The second Fᵉ level of four bosons on a centre of charge 10, by projecting the repulsion

Four identical spinless bosons of unit mass and charge −1 move around a fixed charge Z = 10. In the continuum and in atomic units, H = Σᵢ(pᵢ²/2 − 10/rᵢ) + Σᵢ<ⱼ 1/rᵢⱼ. The sector Fᵉ has L = 3 and even parity, with multiplets at E₁ ≤ E₂ ≤ …. Enclose E₂.

Bounds and ranges are rounded outwards (lower ends down, upper ends up), with the blocks' levels rounded down. The shares kept and each step's gap come from the printed numbers.

Without repulsion the orbitals lie at −50/n², and Fᵉ begins with 1s²2p4f at −115.625; 1s²2p5f at −114.5; 1s²2p6f at −113.889. So E₂ ≥ −114.5. As Z → ∞ the second level becomes 1s²2p5f. The hydrogenic Slater integrals of 1s²2p5f, in units of Z, are F⁰ = 5/8 for 1s²; F⁰ = 59/243, G¹ = 112/2187 for 1s2p; F⁰ = 0.04000, G³ = 1.160×10⁻⁵ for 1s5f; F⁰ = 0.03985, F² = 0.004775, G² = 0.001879, G⁴ = 0.001238 for 2p5f.

For a projector P on pair functions, Cauchy–Schwarz gives 1/r₁₂ ≥ P(P r₁₂ P)⁻¹P (Bazley). With a single function this replaces ⟨1/r₁₂⟩ by 1/⟨r₁₂⟩. At Z = 10 the six pairs of 1s²2p5f Fᵉ are:
pair | number | ⟨1/r₁₂⟩ | ⟨r₁₂⟩ | share kept
1s² S | 1 | F⁰ = 6.250 | 0.2188 | 73%
1s2p P° | 2 | F⁰ + G¹/3 = 2.599 | 0.5108 | 75%
1s5f F° | 2 | F⁰ + G³/7 = 0.4000 | 3.154 | 79%
2p5f Fᵉ | 1 | F⁰ − F²/5 − 3G²/35 + G⁴/21 = 0.3879 | 3.197 | 81%
Summed over pairs, that keeps 9.43 of a repulsion of 12.6.

Let P cover all pairs from 1s, 2p, 4f–5f, so that a boson outside this set feels no repulsion. Lower all omitted orbitals of each l to the first of them, written for instance ≥3d (Fox). This comparison Hamiltonian splits into blocks. The inner block, with all four in the set, has 62 states, starting at −105.549 and −104.854. The others have infinitely degenerate levels. Here are the lowest few, one for each symmetry of the core, which is named by its largest component:
1s² S + ≥3d, ≥3d: −95.412 − 50/9 − 50/9 ≥ −106.524
1s²2p P° + ≥6f: −103.997 − 50/36 ≥ −105.386
1s²4f F° + ≥3p: −97.429 − 50/9 ≥ −102.985
The first undercuts −104.854, so E₂ ≥ −106.524.

Next we add hydrogenic shells or compact orbitals r^(l+j) exp(−20r), j = 0, 1, …, whose one-boson levels are also replaced by lower bounds. Compact (1,1) means one s and one p in all. At each step E₂ lies above the lesser of the two block columns, and below full CI in the same orbitals, all verified in interval arithmetic. Gaps are relative to 11.765, the best CI energy's rise above −114.5, and times leave out the integrals and the other moves.
step | added | states | inner block's second level | lowest other block | CI | gap | seconds | other moves tried, and their gaps
1 | 1s, 2p, 4f–5f | 62 | −104.854 | S + ≥3d, ≥3d at −106.524 | −101.605 | 42% | 0.1 | –
2 | 3d, 6f–7f | 769 | −104.978 | P° + ≥8f at −104.769 | −102.037 | 25% | 0.2 | compact (1,1): 32%
3 | compact (1,1) | 1266 | −103.838 | P° + ≥8f at −103.629 | −102.149 | 14% | 0.2 | 3p, 8f: 20%
4 | compact (2,2,1) | 2821 | −103.408 | P° + ≥8f at −103.198 | −102.319 | 9.3% | 0.6 | 3p, 8f: 10%
5 | 3p, 8f | 6002 | −103.284 | P° + ≥9f at −102.909 | −102.636 | 5.5% | 0.8 | compact (3,3,2,1): 6.3%
6 | compact (3,3,2,1) | 15241 | −103.090 | P° + ≥9f at −102.715 | −102.699 | 3.3% | 1.8 | 4p, 9f: 4.9%
7 | compact (5,4,3,2) | 34218 | −102.996 | P° + ≥9f at −102.620 | −102.735 | 2.2% | 3.9 | 4p, 9f: 2.9%
Step 2 moves the limiting block's ≥3d to ≥4d for two bosons, worth 50(1/9 − 1/16 + 1/9 − 1/16) = 4.86, and the bound, now set by the inner block, gains 1.546. Thus −102.996 ≤ E₂ ≤ −102.735, from step 7.

These diagnostics are uncertified, and use unrounded values. The last CI state's repulsion of 10.9 comes mainly from the pair symmetries below. The fourth column is the share that the projection misses in each step's own CI state. The last is how far the second inner level, whichever state that then is, falls if this symmetry's repulsion is dropped.
symmetry | pairs | repulsion | missed at steps 1–7 | fall
S | 1.00 | 5.94 | 27%, 27%, 6.5%, 3.2%, 3.2%, 2.3%, 1.8% | 5.99
P° | 2.00 | 4.08 | 25%, 24%, 15%, 6.8%, 4.1%, 1.9%, 1.2% | 4.51
F° | 2.00 | 0.560 | 18%, 0.71%, 0.69%, 0.69%, 0.70%, 0.68%, 0.64% | 0.656
Fᵉ | 1.00 | 0.273 | 17%, 1.4%, 1.4%, 1.4%, 1.6%, 1.5%, 1.5% | 0.296
In all 0.16 is missed, 66% of it in S pairs, against a last gap of 0.261. Traces aside, the CI state (in brackets, the inner block's) has 2.000 (2.000) s, 1.000 (1.000) p and 1.000 (1.000) f bosons, and in unscreened orbitals it includes 46% (42%) 1s²2p6f, 37% (41%) 1s²2p5f, 9.9% (10%) 1s²2p4f and 3.1% (2.0%) 1s²3p6f.

A core with L = 0 and even parity can't couple with a free boson to Fᵉ. The Fᵉ continuum starts at the lowest P° level of three bosons, which a separate calculation puts in [−101.81, −101.80]. So E₂ is bound by 0.92 to 1.20. Step 7's other eigenvalues put E₁ in [−103.559, −103.293]. With the inner block's next level in place of its second, the lower bound on E₃ first clears −102.735 at step 7, with −102.691, which proves E₃ − E₂ ≥ 0.044.

Beyond first order, Δ = E₂ + (229/200)Z² − 1.26353Z lies in [−1.132, −0.870]. Projection and CI at other charges give:
Z = 6 (1s, 2p–3p, 3d–4d, 4f–9f + 14 compact): E₂ in [−34.648, −34.530], Δ in [−1.010, −0.891]
Z = 18 (1s, 2p–3p, 4f–6f + 25 compact): E₂ in [−349.439, −349.103], Δ in [−1.203, −0.866]